Temple's bound with a proved gap for an 11-site piece of the triangular lattice in the Hubbard model

The sites, with one orbital each, lie on a triangular grid:

   1
 2   3       4   5
   6   7   8   9
    10      11

The 17 nearest-neighbour bonds are 1–2–3, 4–5, 6–7–8–9, 1–3, 2–6, 3–6, 3–7, 4–8, 4–9, 5–9, 6–10, 7–10, 8–11 and 9–11. The Hamiltonian is H = −t Σ hᵢⱼ + Σ εᵢnᵢ + U Σ nᵢ↑nᵢ↓, where hᵢⱼ = Σσ (c†ᵢσ cⱼσ + h.c.) hops along a bond. Here t = −1 and U = 0.75, so energies are in units of |t|. The site energy εᵢ is −1 on site 2, and 0 elsewhere.

With six electrons and total spin 0, this finite lattice model has 9,075 multiplets, with energies E₀ ≤ E₁ ≤ …. We bound E₀ from both sides, using only products of the Hamiltonian with vectors.

Bounds are rounded outwards: lower ones (including Temple's ρ) down, and upper ones (the mean energies) up. Differences and percentages come from the printed numbers.

Temple's inequality says that a state with mean energy m and variance σ² gives E₀ ≥ m − σ²/(ρ − m), provided that m < ρ ≤ E₁. It follows from ⟨(H − E₀)(H − ρ)⟩ ≥ 0. A Ritz value for E₁ is an upper bound, so it can't serve as ρ. But the repulsion is positive, so no level Eⱼ falls as U grows, and at U = 0 all are known. The one-electron levels are −2.2412, −2.0256, −1.5143, −1.4667, −0.8185, −0.6039, −0.2081, 0.6284, 1.1678, 2.8206 and 3.2615. Listing their occupations from the lowest up, the free singlets begin:

level | occupations | energy
E₀ | 222 | −11.5622
E₁ | 2211 | −11.5146
E₂ | 2202 | −11.4670
E₃ | 2121 | −11.0033
E₄ | 2112 | −10.9557
E₅ | 22101 | −10.8664
E₆ | 22011 | −10.8188
E₇ | 1221 | −10.7877
E₈ | 1212 | −10.7401
E₉ | 221001 | −10.6518
E₁₀ | 220101 | −10.6042
E₁₁ | 2022 | −10.4444
E₁₂ | 21201 | −10.3551

The free E₁ gives ρ = −11.515, but at U = 0.75 the best trial state has m = −10.92773886, which is above it. So start from E₁₂ ≥ −10.356 and raise U in steps, with the start and the steps planned from the numerical low spectrum up to the final U. Eⱼ ≥ x means that at most j levels lie below x, so finding i of them in a window under x leaves at most j − i below the window, there and at all larger U. Residuals verify each value to 10⁻⁴ (0.3 s in all, without the planning).

U | known | eigenvalues found below that | conclusion
0.05 | E₁₂ ≥ −10.356 | −10.3914 | E₁₁ ≥ −10.392
0.2 | E₁₁ ≥ −10.392 | −10.4172, −10.4698, −10.5431, −10.6051, −10.6284, −10.6611, −10.7459 | E₄ ≥ −10.746
0.3 | E₄ ≥ −10.746 | −10.7521 | E₃ ≥ −10.753
0.7 | E₃ ≥ −10.753 | −10.7748 | E₂ ≥ −10.775
0.75 | E₂ ≥ −10.775 | −10.79494 | E₁ ≥ −10.796

So ρ = −10.796 is valid at U = 0.75, whereas such a chain from E₉ or E₁₁ is estimated to end near −11.06 or −10.97. The trial states are Lanczos vectors grown from the free ground singlet, which has Σ⟨nᵢ↑nᵢ↓⟩ = 0.0322 + 0.3926 + 0.1442 + 0.0961 + 0.0022 + 0.0919 + 0.0997 + 0.1372 + 0.0109 + 0.0263 + 0.0404 = 1.0737, and so m ≈ −11.5622 + 0.75×1.0737. The tridiagonal matrix begins with −10.76, −5.57, −4.46, −3.85, 0.18 on its diagonal and 0.56, 2.94, 3.35, 4.67 beside it. Lehmann's bound is Temple's for the vector of the same Krylov space that makes it highest. Widths are shares of the 0.172 that m gains in all.

Lanczos steps | m ≥ E₀ | σ² | ρ − m | Temple | width | Lehmann | width
0 | −10.756 | 0.318 | −0.040 | no bound | – | no bound | –
1 | −10.8175 | 0.0984 | 0.0215 | −15.4 | 2664% | −14.8 | 2315%
2 | −10.8381 | 0.0480 | 0.0421 | −11.98 | 664% | −11.60 | 443%
3 | −10.8483 | 0.0475 | 0.0523 | −11.76 | 530% | −11.23 | 222%
4 | −10.8557 | 0.0440 | 0.0597 | −11.60 | 433% | −11.10 | 142%
6 | −10.874 | 0.0565 | 0.078 | −11.60 | 422% | −11.01 | 79%
8 | −10.892 | 0.0608 | 0.096 | −11.53 | 371% | −10.970 | 45%
10 | −10.910 | 0.0474 | 0.114 | −11.33 | 244% | −10.955 | 26%
12 | −10.9204 | 0.0166 | 0.1244 | −11.06 | 81% | −10.944 | 14%
15 | −10.9250 | 0.00490 | 0.1290 | −10.963 | 22% | −10.9336 | 5.0%
20 | −10.9266 | 0.00122 | 0.1306 | −10.9360 | 5.5% | −10.9282 | 0.93%
25 | −10.92746 | 0.000608 | 0.13146 | −10.9321 | 2.7% | −10.92778 | 0.19%
30 | −10.927713 | 0.000086 | 0.131713 | −10.92837 | 0.38% | −10.927748 | 0.020%
40 | −10.92773886 | 0.00000055 | 0.13173886 | −10.927744 | 0.0030% | −10.927740 | 0.00066%

Taking E₀ ≈ −10.92773886, after 12 steps the upper bound is off by 0.0073 and Temple's by 0.13. The inequality allows the admixed states to sit at ρ, 0.132 above E₀, while their typical excitation energy σ²/(m − E₀) is 0.0166/0.0073 ≈ 2.3. Temple's last bound is −10.927744, and Lehmann's best gives −10.927740 ≤ E₀ ≤ −10.92773886. This singlet is nondegenerate, with the next at least 0.13173886 higher.